Temple's bound or Lehmann's? One C–C σ bond and two unpaired electrons of triplet propionitrile with its C1–C2 bond stretched to 2.60 Å

Triplet propionitrile (C₃H₅N, SMILES CCC#N, with its heavy atoms numbered from the left), with its C1–C2 bond stretched from 1.52 to 2.60 Å. We keep 4 electrons in 4 atom-centred combinations of ROHF/cc-pVDZ orbitals of the triplet, and freeze the other 26. They are 1 = sp(C1→C2), 2 = sp(C2→C1), 3 = sp(C3), 4 = p(N).
H = Σ h_pq E_pq + ½ Σ (pq|rs) (E_pq E_rs − δ_qr E_ps), where E_pq = a†_p↑ a_q↑ + a†_p↓ a_q↓. It is defined by these rounded integrals, in millihartree, with h_pq = h_qp and (pq|rs) = (qp|rs) = (rs|pq). Any others are small, and are set to zero.
h11 = −982, h22 = −1212, h33 = −1291, h44 = −1176, h12 = −95, h13 = −4, h14 = 2, h23 = −10, h24 = 36, h34 = 105
(11|11) = 588, (11|22) = 282, (11|33) = 173, (11|44) = 140, (22|22) = 602, (22|33) = 277, (22|44) = 226, (33|33) = 621, (33|44) = 333, (44|44) = 670
(12|12) = 9, (13|13) = 1, (23|23) = 3, (24|24) = 3, (34|34) = 6
(11|12) = −13, (11|14) = −1, (11|24) = −1, (11|34) = 2, (22|12) = −12, (22|13) = −1, (22|14) = −2, (22|24) = −1, (22|34) = 8, (33|12) = −1, (33|14) = −2, (33|23) = −6, (33|24) = −3, (33|34) = 2, (44|12) = −3, (44|23) = −1, (44|34) = −20
(12|23) = −1, (12|24) = −1, (23|24) = 2

The aim is a narrow proved window on the lowest triplet level. The exact low levels and their states were computed first, by diagonalization. No proof relies on them, but they were used to pose the problem, and help to choose where to start, which bounds to try or keep and when to stop. A ket such as |uudu⟩ is the normalized, spin-adapted configuration with those occupations n1, n2, …, where u and d are single electrons that raise and lower the running spin by ½ (Condon–Shortley phases, creators in orbital order). Numbers are shown rounded, so 0.00 need not be exactly zero, and bounds are rounded outwards. Any number whose inputs aren't all shown comes from unrounded values, and a list of the lowest or largest may stop within a tie.

Setting up
E₁ ≤ E₂ ≤ … are the levels of H on the 15 triplet configurations of 4 electrons.
Measure energies from ⟨uuud|H|uuud⟩ = −3240. The mean field of |uuud⟩, F_pq = h_pq + Σ_r n_r [(pq|rr) − ½(pr|rq)], has F11 = −98, F22 = −133.5, F33 = −202.5, F44 = −146.5, F12 = −111.5, F23 = −14, F24 = 31.5 and F34 = 105, with the rest at most 4.5 in size.
The lowest diagonal energies:
  ⟨uudu|H|uudu⟩ = 1.5(13|13) + 1.5(23|23) − (7/6)(24|24) − ⅔(34|34) = 1.5 + 1.5·3 − (7/6)·3 − ⅔·6 = −1.5
  |uuud⟩ at 0
  ⟨uduu|H|uduu⟩ = 2(12|12) + ½(13|13) + ½(23|23) − (5/6)(24|24) − (4/3)(34|34) = 2·9 + ½ + ½·3 − (5/6)·3 − (4/3)·6 = 9.5
  ⟨uu20|H|uu20⟩ = F33 − F44 + ½(33|33) + ½(44|44) − (33|44) + ½(13|13) + ½(23|23) − (5/6)(24|24) − ⅓(34|34) = −202.5 + 146.5 + ½·621 + ½·670 − 333 + ½ + ½·3 − (5/6)·3 − ⅓·6 = 254 (p(N) → sp(C3))
  |u02u⟩ at 266

A trial state for E₁
Let ψ be the normalized lowest state in a trial space of selected configurations, with the mean μ (an upper bound), the residual r = (H − μ)ψ and the variance σ² = |r|². Select |uuud⟩. Then μ = 0.0 and σ² = 32500. Adding a configuration f, with residual r and Δ = H_ff − μ, should lower μ by the second-order gain √(Δ²/4 + r²) − Δ/2 ≈ r²/Δ. Each addition cancels its share of σ², but brings new residuals.
Candidates to add:
  |uu20⟩: r = 135, Δ = 254, gain 58, share 56%
  |uudu⟩: r = −4.24, Δ = −1.5, gain 5.1, share 0.06%
  |uu02⟩ (sp(C3) → p(N)): r = 107.4, Δ = 366, gain 29, share 35.5%
  |u0u2⟩: r = −37, Δ = 397, gain 3.4, share 4%
Add |uu20⟩ and |uu02⟩, the best two of these for μ. Then μ = −79.47 and σ² = 4780. If the first level is E and the second is at least β > μ, then ⟨(H − E)(H − β)⟩ ≥ 0 gives Temple's bound E ≥ μ − σ²/(β − μ), whose last term is the loss.

How many states to follow
The eigenvalues θ₁ ≤ θ₂ ≤ … of H in a trial space of selected configurations (Ritz values) bound the levels from above. Their unit vectors φ_k, with the largest coefficient positive, have residuals r_k = (H − θ_k)φ_k outside that space. Select |uudu⟩, |uuud⟩, |uduu⟩, |u02u⟩, |u20u⟩, |uu20⟩, |uu02⟩ and |02uu⟩. Their matrix's lower triangle:
  |uudu⟩: −1.5
  |uuud⟩: −4.2, 0
  |uduu⟩: −2.6, −2.4, 9.5
  |u02u⟩: −21, 0, 12, 266
  |u20u⟩: −13, 0, 7.8, 3, 404
  |uu20⟩: −93, 135.1, −1.4, 29, 0, 254
  |uu02⟩: −78.4, 107.4, 1.4, 0, −34, 6, 366
  |02uu⟩: 0, 0, −157, 1, −5, 0, 0, 278
The lowest Ritz values are −107.4, −63.4, −6.3, 250.3, 307.2 and 349.3, and |r₁|² = 1220. As no β can pass θ₂, Temple's bound for φ₁ must lose at least 1220/44 = 27. Lehmann's bound is Temple's for m states at once. If level m + 1 is at least β > θ_m, then levels 1 to m are at least the eigenvalues, in order, of the matrix L_kl = θ_k δ_kl − r_k·r_l/√((β − θ_k)(β − θ_l)).
Up to E₅, the exact levels have gaps of over 25 above E₂, E₃ and E₄. A proof was sought for each. To show Lehmann's bound, the gap above E₄ was picked, by comparing the results for two or more states, leaving out any that needed a longer proof. So follow four states.

A lower bound on E₅
Onsager's argument, a short sum of squares and the bootstrap with a penalty were tried first, without success. Gershgorin's theorem, with positive weights w, comes from a square (w_g c_f ± w_f c_g)² in the amplitudes of each two coupled configurations. Outside a chosen model space, it puts H above the diagonal matrix G_f = H_ff − R_f/w_f, with R_f = Σ |H_fg| w_g over the others outside. If the model space has m configurations, then by min-max level m + 1 is at least the lowest row G_f.
Take |uuud⟩, |uduu⟩, |uudu⟩ and |u02u⟩ as the model space. Equal weights give:
  |uu20⟩: 254 − (16 to |u2u0⟩ + 6 to |uu02⟩ + 5 to |2uu0⟩ + 3 to |0u2u⟩) = 224
  |02uu⟩: 278 − (32 to |0uu2⟩ + 17 to |0u2u⟩ + 9 to |20uu⟩ + 9 to 3 others) = 211
  |u20u⟩: 404 − (123 to |2u0u⟩ + 121 to |u2u0⟩ + 34 to |uu02⟩ + 8 to 3 others) = 118
  |u2u0⟩: 423 − (121 to |2uu0⟩ + 121 to |u20u⟩ + 16 to |uu20⟩ + 7 to 3 others) = 158
The other seven rows are at least 205. So E₅ ≥ 118. No weights can lift every row above a configuration's second-order energy, the lowest root of t = H_ff − Σ H_fg²/(H_gg − t), since each neighbour g needs w_g ≥ |H_fg| w_f/(H_gg − t). The lowest root, for |0uu2⟩, is t = 438 − 95²/(325 − t) − 102²/(397 − t) − 32²/(278 − t) − … = 240. The true limit for weights is 208 (computed), the lowest level outside the model space if every coupling is made negative. To reach a target t, start at w = 1 and keep raising each weight to the first whole number above R_f/(H_ff − t).
Take the target t = 200, which bisection finds to be the highest multiple of 10 that weights of up to 40 reach. Two rows fall short, needing 286/204 = 1.4 for |u20u⟩ and 265/223 = 1.2 for |u2u0⟩. The weights settle at 12 for |u20u⟩; 11 for |u2u0⟩; 7 for |2u0u⟩ and |2uu0⟩; 5 for |uu20⟩ and |02uu⟩; 4 for |0u2u⟩ and |0uu2⟩; 3 for |20uu⟩, |uu02⟩ and |u0u2⟩. For example:
  |u20u⟩: 404 − (121·11 to |u2u0⟩ + 123·7 to |2u0u⟩ + 136 to 4 others)/12 = 210
  |u2u0⟩: 423 − (121·12 to |u20u⟩ + 121·7 to |2uu0⟩ + 107 to 4 others)/11 = 204
So E₅ ≥ 200.

Trial states for E₁
Select |uudu⟩, |uuud⟩, |uduu⟩, |u02u⟩, |u20u⟩, |uu20⟩, |uu02⟩ and |02uu⟩, and follow four states. Then θ = (−107.38, −63.4, −6.3, 250.3) and |r|² = (1220, 20800, 2410, 12700). Here φ₁ = 0.73|uuud⟩ − 0.50|uudu⟩ − 0.40|uu20⟩ − 0.25|uu02⟩ + …; φ₂ = 0.91|uduu⟩ + 0.42|02uu⟩ + 0.04|uudu⟩ − 0.03|u02u⟩ + …; φ₃ = 0.82|uudu⟩ + 0.57|uuud⟩ + 0.07|u02u⟩ − 0.04|uduu⟩ + …; φ₄ = 0.85|u02u⟩ − 0.45|uu20⟩ + 0.20|uu02⟩ − 0.16|uuud⟩ + …. With β = 200, which isn't above θ₄, there's no bound yet.
Large residuals:
  |20uu⟩: H_ff = 349, r₁ = −1.2, r₂ = −0.91·158 + 0.42·9 − 0.033·4 − 0.0095 = −140, r₃ = 5.8, r₄ = 1.7
  |u2u0⟩: H_ff = 423, r₁ = −0.73·36 + 0.50·13 − 0.40·16 − 0.030·121 + … = −29, r₂ = 19, r₃ = −28, r₄ = 0.60
  |u0u2⟩: H_ff = 397, r₁ = −17, r₂ = 22, r₃ = −38, r₄ = −0.85·89 + 0.16·37 − 0.20·12 − 0.034·13 + … = −73
  |0u2u⟩: H_ff = 325, r₁ = −3.9, r₂ = 14, r₃ = −3.0, r₄ = −0.85·100 − 0.45·3 + 0.053·17 + 0.034·4.9 + … = −86
Add |20uu⟩, |u0u2⟩ and |0u2u⟩, the best three of these for the window on E₁. Then θ = (−109.3, −107.8, −10.2, 168.0) and |r|² = (1320, 408, 949, 5720). With β = 200, L11 = −109.3 − 1320/309 = −113.6, L22 = −107.8 − 408/308 = −109.1, L33 = −10.2 − 949/210 = −14.7, L44 = 168.0 − 5720/32.0 = −11, L13 = 1000/√(309·210) = 3.9, L14 = 1300/√(309·32.0) = 13 and L34 = −857/√(210·32.0) = −10.5. The other entries are no larger than the last three. Its eigenvalues give E₁ ≥ −115.8, E₂ ≥ −108.9, E₃ ≥ −22.2 and E₄ ≥ −2. Choosing by |r₂| gives θ = (−111.1, −107.9, −11.8, 218.0), |r|² = (578, 197, 194, 8630), no bound. From here, aim for a window of at most 1 on E₁.
Large residuals:
  |2uu0⟩: H_ff = 535, r₁ = −8.9, r₂ = −4.4, r₃ = −2.9, r₄ = −0.12
  |2u0u⟩: H_ff = 534, r₁ = 0.38, r₂ = −6.9, r₃ = 8.5, r₄ = −0.60
  |u2u0⟩: H_ff = 423, r₁ = 30, r₂ = −18, r₃ = −27, r₄ = 3.4
  |0uu2⟩: H_ff = 438, r₁ = 19, r₂ = 1.9, r₃ = −13, r₄ = −76
This step's goal is to bring the window on E₁ below 0.92. Steps of one configuration were tried first, but the best falls short of that. Add |u2u0⟩ and |0uu2⟩, the best two of these for the window on E₁. Then θ = (−112.10, −108.17, −12.29, 144.64) and |r|² = (254, 68.9, 59.7, 13.5). With β = 200, L11 = −112.104 − 254/312 = −112.92, L22 = −108.17 − 68.9/308 = −108.394, L33 = −12.294 − 59.7/212 = −12.58, L44 = 144.645 − 13.5/55.4 = 144.40, L13 = 45.3/√(312·212) = 0.18, L14 = −57.0/√(312·55.4) = −0.43 and L23 = 63.9/√(308·212) = 0.25. The other entries are no larger than the last three. Its eigenvalues give E₁ ≥ −112.93, E₂ ≥ −108.40, E₃ ≥ −12.58 and E₄ ≥ 144.40. Choosing by |r₂| gives θ = (−111.55, −108.13, −12.00, 167.97), |r|² = (535, 87.9, 155, 5730), E₁ ≥ −115.10.

Result
Here φ₁ = 0.65|uduu⟩ − 0.50|uuud⟩ + 0.32|uudu⟩ + 0.27|uu20⟩ + …; φ₂ = 0.59|uduu⟩ + 0.55|uuud⟩ − 0.36|uudu⟩ − 0.29|uu20⟩ + …; φ₃ = 0.83|uudu⟩ + 0.53|uuud⟩ + 0.10|u0u2⟩ + 0.10|u02u⟩ + …; φ₄ = 0.68|u02u⟩ + 0.54|0u2u⟩ + 0.33|u0u2⟩ + 0.29|0uu2⟩ + ….
So E₁ lies in [−112.93, −112.1], a window of 0.83. Also E₂ lies in [−108.4, −108.17], E₃ lies in [−12.58, −12.29] and E₄ lies in [144.4, 144.65]. Diagonalization gives E₁ = −112.57, E₂ = −108.267, E₃ = −12.390, E₄ = 144.591 and E₅ = 219 (computed). Even with the exact E₂ as β, Temple's bound for φ₁ would lose 254/3.84 = 66.

A second case: 5 electrons in a doublet, with the same Hamiltonian

The aim is a narrow proved window on the lowest doublet level. Again the exact levels and states were used to pose the problem, and help to choose where to start, which bounds to try or keep and when to stop.

Setting up
E₁ ≤ E₂ ≤ … are the levels of H on the 20 doublet configurations of 5 electrons.
Measure energies from ⟨ud2u|H|ud2u⟩ = −3119.5. The mean field of |ud2u⟩ has F11 = 74.5, F22 = 142, F33 = 108, F44 = 183.5, F12 = −112.5, F23 = −17, F24 = 28.5 and F34 = 106, with the rest at most 4.5 in size.
The lowest diagonal energies:
  ⟨uu2d|H|uu2d⟩ = −2(12|12) + (24|24) = −2·9 + 3 = −15
  |ud2u⟩ at 0
  ⟨u2du|H|u2du⟩ = F22 − F33 + ½(22|22) − (22|33) − 1.5(12|12) + 1.5(13|13) + ½(23|23) = 142 − 108 + ½·602 − 277 − 1.5·9 + 1.5 + ½·3 = 47.5 (sp(C3) → sp(C2→C1))
  ⟨u2ud|H|u2ud⟩ = F22 − F33 + ½(22|22) − (22|33) − 1.5(12|12) − ½(13|13) + ½(23|23) + (34|34) = 142 − 108 + ½·602 − 277 − 1.5·9 − ½ + ½·3 + 6 = 51.5

A trial state for E₁
Select |ud2u⟩. Then μ = 0.0 and σ² = 61000.
Candidates to add:
  |202u⟩ (sp(C2→C1) → sp(C1→C2)): r = −160, Δ = 236.5, gain 81, share 42%
  |uu2d⟩: r = −2.6, Δ = −15, gain 15, share 0.01%
  |udu2⟩ (sp(C3) → p(N)): r = −96, Δ = 80.5, gain 64, share 15%
  |022u⟩ (sp(C1→C2) → sp(C2→C1)): r = −158, Δ = 371.5, gain 58, share 41%
Add |202u⟩, |udu2⟩ and |022u⟩, the best three of these for μ. Then μ = −151.37 and σ² = 15200.

How many states to follow
Select |uu2d⟩, |ud2u⟩, |u2ud⟩, |202u⟩, |udu2⟩, |022u⟩, |uud2⟩ and |20u2⟩. Their matrix's lower triangle:
  |uu2d⟩: −15
  |ud2u⟩: −2.6, 0
  |u2ud⟩: 17, 0, 51.5
  |202u⟩: 0, −159.8, 0, 236.5
  |udu2⟩: −1.7, −96, 26.8, 0, 80.5
  |022u⟩: 0, −158.4, 0, 9, 0, 371.5
  |uud2⟩: −94, −1.7, −15.5, 0, −1.7, 0, 66.5
  |20u2⟩: 0, 0, −1.2, −91, −162.6, 0, 0, 335.5
The lowest Ritz values are −170.1, −76.8, 27.4 and 66.6, and |r₁|² = 9630. As no β can pass θ₂, Temple's bound for φ₁ must lose at least 9630/93 = 100.
Up to E₅, the exact levels have gaps of over 25 above E₂, E₃ and E₄. A proof was sought for each. To show Lehmann's bound, the gap above E₂ was picked, by comparing the results for two or more states. So follow two states.

A lower bound on E₃
The bootstrap with a penalty was tried first, without success.
Take |ud2u⟩ and |u2ud⟩ as the model space. Equal weights give:
  |uu2d⟩: −15 − (94 to |uud2⟩ + 35.5 to |u022⟩ + 34 to |u220⟩ + 16.5 to 4 others) = −195
  |u2du⟩: 47.5 − (124 to |2udu⟩ + 87 to |u220⟩ + 71.4 to |u202⟩ + 65 to 9 others) = −300
  |udu2⟩: 80.5 − (163 to |20u2⟩ + 161 to |02u2⟩ + 15.5 to |u2du⟩ + 32 to 8 others) = −291
The other 15 rows are at least −285. So E₃ ≥ −300. The lowest root, for |u2du⟩, is t = 47.5 − 124²/(79 − t) − 87²/(356.5 − t) − 71²/(366.5 − t) − … = −83. The true limit for weights is −132 (computed).
Take the target t = −135, which bisection finds to be the highest multiple of 5 that weights of up to 99 reach. Five rows fall short, the worst needing 347/182.5 = 1.9 for |u2du⟩, 364/214 = 1.7 for |2udu⟩ and 372/215.5 = 1.7 for |udu2⟩. The weights settle at 65 for |u2du⟩; 60 for |2udu⟩; 36 for |2uud⟩; 33 for |uu2d⟩; 30 for |udu2⟩; 28 for |uud2⟩; 27 for |2u20⟩; 2 to 21 for 11 more. For example:
  |u2du⟩: 47.5 − (124·60 to |2udu⟩ + 87·21 to |u220⟩ + 2571 to 10 others)/65 = −135
  |2udu⟩: 79 − (124·65 to |u2du⟩ + 81·27 to |2u20⟩ + 2583 to 8 others)/60 = −135
So E₃ ≥ −135.

Trial states for E₁
Select |uu2d⟩, |ud2u⟩, |u2ud⟩, |202u⟩, |udu2⟩, |022u⟩, |uud2⟩ and |20u2⟩, and follow two states. Then θ = (−170.1, −76.8) and |r|² = (9630, 1420). Here φ₁ = 0.77|ud2u⟩ + 0.43|udu2⟩ + 0.34|202u⟩ + 0.22|022u⟩ + …; φ₂ = 0.84|uu2d⟩ + 0.54|uud2⟩ − 0.04|u2ud⟩ − 0.04|ud2u⟩ + …. With β = −135, which isn't above θ₂, there's no bound yet.
Large residuals:
  |2uud⟩: H_ff = 82, r₁ = −0.20·38 − 0.053·124 − 0.43·0.87 − 0.035·5 + … = −15, r₂ = −10
  |u220⟩: H_ff = 356.5, r₁ = −23, r₂ = 0.84·34 − 0.044·151 + 0.036·20 + 0.012·5 + … = 23
  |u2du⟩: H_ff = 47.5, r₁ = 0.77·17 + 0.43·15.5 − 0.22·7.1 + 0.019·27 + … = 19, r₂ = 14
  |u202⟩: H_ff = 366.5, r₁ = −2.9, r₂ = −0.54·14.7 − 0.044·124 − 0.0072·8.5 − 0.0075 = −13.5
  |u022⟩: H_ff = 439.5, r₁ = −7.4, r₂ = 0.84·36 − 0.54·22 + 0.036·21 + 0.044·2.4 + … = 18
  |02u2⟩: H_ff = 433.5, r₁ = −0.433·161.2 − 0.221·101 + 0.20·9 − 0.053·3.7 = −91, r₂ = 2.2
  |0u22⟩: H_ff = 584.5, r₁ = −1.6, r₂ = 0.84·3.7 + 0.54·4.9 + 0.012·29 − 0.036·3.5 + … = 5.9
Add all but |02u2⟩ and |0u22⟩, the best five of these for θ₂. Then θ = (−174.6999, −117.3) and |r|² = (10100, 17100).
Large residuals:
  |2u20⟩: H_ff = 366.5, r₁ = 37, r₂ = −97
  |2udu⟩: H_ff = 79, r₁ = −17, r₂ = −31
  |2u02⟩: H_ff = 413.5, r₁ = 16, r₂ = −80
  |02u2⟩: H_ff = 433.5, r₁ = −90, r₂ = −4.5
Add |2u20⟩ and |2u02⟩, the best two of these for the window on E₁. Then θ = (−181.0, −148.5) and |r|² = (6920, 4720). With β = −135, L11 = −181.0 − 6920/46.0 = −331, L22 = −148.49 − 4725/13.49 = −499 and L12 = −2390/√(46.0·13.49) = −96. Its eigenvalues give E₁ ≥ −543 and E₂ ≥ −288. Choosing by |r₁| gives θ = (−192.5, −138.1), |r|² = (719, 9080), E₁ ≥ −3070. From here, aim for a window of at most 1 on E₁.
Large residuals:
  |22u0⟩: H_ff = 636.5, r₁ = −14, r₂ = 21
  |220u⟩: H_ff = 584.5, r₁ = 3.3, r₂ = −3.0
  |2udu⟩: H_ff = 79, r₁ = 6.4, r₂ = −54
  |02u2⟩: H_ff = 433.5, r₁ = −82, r₂ = −37
This step's goal is to bring the window on E₁ below 0.92. Steps of fewer configurations were tried first, but the best of each size falls short of that. Add |22u0⟩, |2udu⟩ and |02u2⟩, the best three of these for the window on E₁. Then θ = (−193.947, −168.854) and |r|² = (18.9, 98.8). With β = −135, L11 = −193.9467 − 18.9/58.9 = −194.268, L22 = −168.85404 − 98.76/33.854 = −171.7713 and L12 = 43.06/√(58.9·33.854) = 0.964. Its eigenvalues give E₁ ≥ −194.310 and E₂ ≥ −171.74.

Result
Here φ₁ = 0.65|ud2u⟩ + 0.47|udu2⟩ + 0.29|202u⟩ − 0.28|u2ud⟩ + …; φ₂ = 0.51|u2ud⟩ − 0.45|2uud⟩ − 0.37|u2du⟩ + 0.31|2udu⟩ + ….
So E₁ lies in [−194.31, −193.946], a window of 0.364. Also E₂ lies in [−171.74, −168.854]. Diagonalization gives E₁ = −193.972, E₂ = −168.99 and E₃ = −86 (computed). Even with the exact E₂ as β, Temple's bound for φ₁ would lose 18.9/25 = 0.76.